Sharing out the kinetic energy in BeLi₂H₃¹²⁺ as a piece of the face-centred cubic lattice

Nuclei 1–6, of charges 3, 1, 3, 1, 1, 4, are fixed at (0,0,1), (0,1,0), (0,2,1), (1,0,2), (1,2,0) and (2,1,2), in units of 0.5/√2. An electron in ℝ³, at distances r₁, …, r₆ from them, has H = −½Δ − 3/r₁ − 1/r₂ − 3/r₃ − 1/r₄ − 1/r₅ − 4/r₆ in atomic units. How well do fragments of fewer than 6 nuclei bound its ground energy E from below?

Bounds are rounded outwards (lower ones down, upper ones up). Gaps, and the percentages of them closed, come from the printed bounds.

The point group is C₁, and no two sites are equivalent. The distances are
site | to 1 | to 2 | to 3 | to 4 | to 5 | to 6
1 | 0 | 0.5 | 0.707 | 0.5 | 0.866 | 0.866
2 | 0.5 | 0 | 0.5 | 0.866 | 0.5 | 1
3 | 0.707 | 0.5 | 0 | 0.866 | 0.5 | 0.866
4 | 0.5 | 0.866 | 0.866 | 0 | 1 | 0.5
5 | 0.866 | 0.5 | 0.5 | 1 | 0 | 0.866
6 | 0.866 | 1 | 0.866 | 0.5 | 0.866 | 0

If H is an average of Hamiltonians with charges on fewer sites, E is at least the average of their ground energies, since H's ground state is a trial state for each of these fragments. Single atoms do best with charge 13 each and the weights 3/13, 1/13, 3/13, 1/13, 1/13 and 4/13, which gives E ≥ −84.5. For more sites, a search with linear programs picks weights, and charges in steps of 1. Beyond pairs it skips some sets of sites, favouring the most spread out. Pairs are certified in spheroidal coordinates, larger fragments by Birman–Schwinger.

With nearest-neighbour pairs:
−½Δ − 10/r₁ − 3/r₂ (sites 0.5 apart) ≥ −56.04, weight 1/5
−½Δ − 10/r₁ − 4/r₂ ≥ −58.08, weight 1/10
−½Δ − 10/r₃ − 3/r₅ (sites 0.5 apart) ≥ −56.04, weight 1/5
−½Δ − 10/r₃ − 4/r₅ ≥ −58.08, weight 1/10
−½Δ − 2/r₄ − 10/r₆ (sites 0.5 apart) ≥ −54.02, weight 1/5
−½Δ − 3/r₄ − 10/r₆ ≥ −56.04, weight 1/5
The charges add up: (1/5)(10) + (1/10)(10) = 3 on {1}; (1/5)(3) + (1/10)(4) = 1 on {2}; (1/5)(10) + (1/10)(10) = 3 on {3}; (1/5)(2) + (1/5)(3) = 1 on {4}; (1/5)(3) + (1/10)(4) = 1 on {5}; (1/5)(10) + (1/5)(10) = 4 on {6}. So E ≥ −(1/5)(56.04) − (1/10)(58.08) − (1/5)(56.04) − (1/10)(58.08) − (1/5)(54.02) − (1/5)(56.04) ≥ −56.05.

With all pairs:
−½Δ − 7/r₁ − 7/r₃ (sites 0.707 apart) ≥ −35.64, weight 1/14
−½Δ − 7/r₁ − 7/r₅ (sites 0.866 apart) ≥ −33.15, weight 1/7
−½Δ − 6/r₁ − 6/r₆ (sites 0.866 apart) ≥ −25.70, weight 1/4
−½Δ − 6/r₂ − 6/r₆ (sites 1 apart) ≥ −24.44, weight 1/6
−½Δ − 6/r₃ − 6/r₄ (sites 0.866 apart) ≥ −25.70, weight 1/12
−½Δ − 7/r₃ − 7/r₄ ≥ −33.15, weight 1/14
−½Δ − 7/r₃ − 7/r₆ (sites 0.866 apart) ≥ −33.15, weight 3/14
The charges add up: (1/14)(7) + (1/7)(7) + (1/4)(6) = 3 on {1}; (1/6)(6) = 1 on {2}; (1/14)(7) + (1/12)(6) + (1/14)(7) + (3/14)(7) = 3 on {3}; (1/12)(6) + (1/14)(7) = 1 on {4}; (1/7)(7) = 1 on {5}; (1/4)(6) + (1/6)(6) + (3/14)(7) = 4 on {6}. So E ≥ −(1/14)(35.64) − (1/7)(33.15) − (1/4)(25.70) − (1/6)(24.44) − (1/12)(25.70) − (1/14)(33.15) − (3/14)(33.15) ≥ −29.40.

With triples:
−½Δ − 4/r₁ − 4/r₃ − 4/r₆ (sites 0.707, 0.866, 0.866 apart) ≥ −20.30, weight 27/61
−½Δ − 4/r₁ − 5/r₃ − 5/r₆ ≥ −25.26, weight 5/61
−½Δ − 5/r₁ − 5/r₃ − 5/r₆ ≥ −27.51, weight 14/305
−½Δ − 5/r₁ − 5/r₅ − 5/r₆ (sites 0.866, 0.866, 0.866 apart) ≥ −26.10, weight 41/305
−½Δ − 4/r₂ − 4/r₃ − 5/r₆ (sites 0.5, 1, 0.866 apart) ≥ −23.56, weight 4/61
−½Δ − 5/r₂ − 4/r₄ − 4/r₆ (sites 0.866, 1, 0.5 apart) ≥ −23.56, weight 9/61
−½Δ − 4/r₃ − 5/r₄ − 4/r₅ (sites 0.866, 0.5, 1 apart) ≥ −23.56, weight 5/61
The charges add up: (27/61)(4) + (5/61)(4) + (14/305)(5) + (41/305)(5) = 3 on {1}; (4/61)(4) + (9/61)(5) = 1 on {2}; (27/61)(4) + (5/61)(5) + (14/305)(5) + (4/61)(4) + (5/61)(4) = 3 on {3}; (9/61)(4) + (5/61)(5) = 1 on {4}; (41/305)(5) + (5/61)(4) = 1 on {5}; (27/61)(4) + (5/61)(5) + (14/305)(5) + (41/305)(5) + (4/61)(5) + (9/61)(4) = 4 on {6}. So E ≥ −(27/61)(20.30) − (5/61)(25.26) − (14/305)(27.51) − (41/305)(26.10) − (4/61)(23.56) − (9/61)(23.56) − (5/61)(23.56) ≥ −22.78.

With quadruples:
−½Δ − 4/r₁ − 3/r₃ − 1/r₅ − 4/r₆ (sites 0.707, 0.866, 0.866, 0.5, 0.866, 0.866 apart) ≥ −19.62, weight 3/5
−½Δ − 4/r₁ − 3/r₃ − 2/r₅ − 4/r₆ ≥ −21.19, weight 1/10
−½Δ − 4/r₁ − 2/r₄ − 4/r₅ − 4/r₆ (sites 0.5, 0.866, 0.866, 1, 0.5, 0.866 apart) ≥ −23.49, weight 1/20
−½Δ − 4/r₂ − 3/r₃ − 3/r₄ − 4/r₆ (sites 0.5, 0.866, 1, 0.866, 0.866, 0.5 apart) ≥ −23.75, weight 1/10
−½Δ − 4/r₂ − 4/r₃ − 4/r₄ − 4/r₆ ≥ −28.20, weight 3/20
The charges add up: (3/5)(4) + (1/10)(4) + (1/20)(4) = 3 on {1}; (1/10)(4) + (3/20)(4) = 1 on {2}; (3/5)(3) + (1/10)(3) + (1/10)(3) + (3/20)(4) = 3 on {3}; (1/20)(2) + (1/10)(3) + (3/20)(4) = 1 on {4}; (3/5)(1) + (1/10)(2) + (1/20)(4) = 1 on {5}; (3/5)(4) + (1/10)(4) + (1/20)(4) + (1/10)(4) + (3/20)(4) = 4 on {6}. So E ≥ −(3/5)(19.62) − (1/10)(21.19) − (1/20)(23.49) − (1/10)(23.75) − (3/20)(28.20) ≥ −21.68.

All 6 nuclei together, with 8 Sturmian shells each, give −21.07 ≤ E ≤ −20.93 in 2.1 s. Gaps are measured from −20.93.
fragments | site sets tried | lower | gap/(−E) | previous gap closed | added time
atoms | 6 | −84.5 | 304% | – | –
nearest-neighbour pairs | 6 | −56.05 | 168% | 45% | 0.7 s
all pairs | 15 | −29.40 | 40% | 76% | 0.9 s
triples | 8 | −22.78 | 8.8% | 78% | 17 s
quadruples | 6 | −21.68 | 3.6% | 59% | 20 s

By weight, the chosen pairs are 0.877 apart, against 0.727 over all 15 pairs. Searching again without one pair takes −29.40 to −32.50 for {1,6}, −31.81 for {3,6}, −29.92 for {1,3}, −29.61 for {2,6}, −29.54 for {1,5} and −29.54 for {3,4}. The pair bound lets each fragment choose its own state, with these uncertified moments:
state | ⟨−½Δ⟩ | ⟨1/r⟩ at 1 | ⟨1/r⟩ at 2 | ⟨1/r⟩ at 3 | ⟨1/r⟩ at 4 | ⟨1/r⟩ at 5 | ⟨1/r⟩ at 6
{1,3}, charges 7, 7 | 21.6 | 4.09 | – | 4.09 | – | – | –
{1,5}, charges 7, 7 | 22.5 | 3.98 | – | – | – | 3.98 | –
{1,6}, charges 6, 6 | 16.0 | 3.47 | – | – | – | – | 3.47
{2,6}, charges 6, 6 | 16.5 | – | 3.41 | – | – | – | 3.41
{3,4}, charges 6, 6 | 16.0 | – | – | 3.47 | 3.47 | – | –
{3,4}, charges 7, 7 | 22.5 | – | – | 3.98 | 3.98 | – | –
{3,6}, charges 7, 7 | 22.5 | – | – | 3.98 | – | – | 3.98
all 6 | 6.1 | 2.07 | 1.75 | 2.01 | 2.02 | 1.55 | 2.39
On average they pay 19.3 of kinetic energy for 48.7 of attraction, where the real state pays 6.1 for 27.0.